Certified bond orders and spin densities of the anion of m-xylylene in the Pariser–Parr–Pople model

The neutral parent is C₈H₈, with the SMILES [CH2]c1cccc([CH2])c1. Its eight carbons, numbered in that order, have one π orbital each, and the eight bonds are 1–2–…–7, 2–8 and 6–8. The Hamiltonian is H = −t Σ hᵢⱼ + U Σ nᵢ↑nᵢ↓ + Σ Vᵢⱼ(nᵢ − 1)(nⱼ − 1), where hᵢⱼ = Σσ (c†ᵢσ cⱼσ + h.c.) hops along a bond. Here t = 2.4 eV and U = 11.26 eV. The geometry is idealized as flat, with bonds of 1.4 Å, regular rings and radial bonds from the rings. The last sum has each pair of atoms once. At r Å apart, Vᵢⱼ is Ohno's form U/√(1 + (Ur/14.4)²) rounded to 0.01 eV, which at the shortest distances gives 7.59 eV at 1.40 Å, 5.25 eV at 2.425 Å and 4.68 eV at 2.80 Å.

Consider the lowest state of this finite lattice model with nine π electrons and total spin S = Sᶻ = 1/2, or the equal mixture if there are several. We bound its expectation values of 12 local operators X, such as h₃₄, Sᶻ₈, n₈↑n₈↓ and S₃·S₄. A bond's order is ⟨hᵢⱼ⟩/2.

Bounds are rounded outwards (lower ones down, upper ones up, after a tiny safety margin that can shift even round values). Ratios and percentages come from the printed numbers.

The Hückel levels are ±5.221, ±3.394, ±2.702 and 0 (twice) eV, so nine free electrons leave an open shell, with three in the two orbitals at 0 eV. A Lanczos vector of spin 1/2 over 3920 determinants shows that the lowest doublet has ⟨H⟩ ≤ −7.1226 eV, against −6.1828 eV for the best determinant found, a correlation energy of 0.9398 eV. So that doublet's ⟨X⟩ lies between the least and greatest values over all moments that obey its ceiling on ⟨H⟩, make ⟨A†B⟩ a positive semidefinite matrix, and have ⟨A†Z⟩ = 0 for Z = Σnᵢ − 9 and the total Sᶻ − 1/2 and S⁺. They are also invariant under the symmetry (1↔7, 2↔6, 3↔5). A and B run over 1, cᵢσ, nᵢ, nᵢ↑nᵢ↓, cᵢ↑cᵢ↓ and the spins Sᵢ and the families below, together with adjoints, spin-rotated images and i ↔ j.

level | added | moments | ⟨H⟩ ≥ | room under the ceiling | room/correlation energy | seconds for all X
1 | nᵢ↓cᵢ↑ on the 8 atoms | 304 | −10.2705 | 3.1479 | 335% | 2.8
2 | c†ᵢσ cⱼσ′ and cᵢσ cⱼσ′ on the 8 bonds | 760 | −8.4179 | 1.2953 | 138% | 16
3 | Sᶻᵢcⱼ↑ + S⁻ᵢcⱼ↓ on the 8 bonds; nᵢcⱼ↑ on the 8 bonds | 1466 | −7.8552 | 0.7326 | 78% | 70
4 | stationarity conditions, ⟨[H, A†B]⟩ = 0, true of any eigenstate, for A and B of the form cᵢ↑ or nᵢ↓cᵢ↑ | 1566 | −7.8493 | 0.7267 | 77% | 82

Each end of each interval on ⟨X⟩ has its own verified certificate.

X | level 1 | level 2 | level 3 | level 4 | symmetry-averaged trial state
h₁₂ | [0.14, 1.88] | [0.58, 1.70] | [0.742, 1.613] | [0.783, 1.553] | 1.224
h₂₃ | [−0.08, 1.73] | [0.39, 1.46] | [0.507, 1.354] | [0.551, 1.281] | 0.952
h₂₈ | [0.01, 1.42] | [0.45, 1.38] | [0.581, 1.325] | [0.644, 1.309] | 1.034
h₃₄ | [0.39, 1.42] | [0.82, 1.42] | [0.954, 1.407] | [0.975, 1.378] | 1.308
h₃₄ − h₂₃ | [−1.04, 1.48] | [−0.47, 0.97] | [−0.278, 0.839] | [−0.177, 0.764] | 0.356
Sᶻ₁ | [−0.24, 0.36] | [−0.13, 0.34] | [−0.081, 0.319] | [−0.032, 0.293] | 0.195
Sᶻ₂ | [−0.22, 0.32] | [−0.16, 0.19] | [−0.132, 0.156] | [−0.091, 0.094] | −0.028
Sᶻ₈ | [−0.25, 0.50] | [−0.22, 0.45] | [−0.187, 0.409] | [−0.173, 0.363] | 0.207
n₃↑n₃↓ | [0.00, 0.76] | [0.02, 0.60] | [0.074, 0.537] | [0.102, 0.478] | 0.354
n₈↑n₈↓ | [−0.01, 0.93] | [0.00, 0.73] | [0.019, 0.614] | [0.048, 0.543] | 0.185
S₂·S₃ | [−0.63, 0.63] | [−0.40, 0.12] | [−0.301, 0.038] | [−0.290, 0.034] | −0.104
S₃·S₄ | [−0.69, 0.69] | [−0.47, −0.02] | [−0.375, −0.077] | [−0.373, −0.085] | −0.212

No level proves that bond 3–4 has a higher order than 2–3 or that the spin density on atom 2 is negative, as in the trial state. Subtracting level 4's intervals of h₃₄ and h₂₃ would give [−0.306, 0.827], 1.20 times as wide as bounding the difference itself. Stationarity narrows the intervals by 3% for S₃·S₄ up to 36% for Sᶻ₂.

A worse trial state raises the ceiling. At level 3 the interval for h₂₃ then grows like this:

ceiling raised by | room | interval | width/√room
0 | 0.7326 | [0.507, 1.354] | 0.99
0.7 | 1.4326 | [0.303, 1.489] | 0.99
2 | 2.7326 | [0.009, 1.651] | 0.99
10 | 10.7326 | [−1.110, 1.990] | 0.95

From the first row to the third, the width goes as the room to the power 0.50, near the ½ expected if the least energy at fixed ⟨X⟩ is quadratic in ⟨X⟩.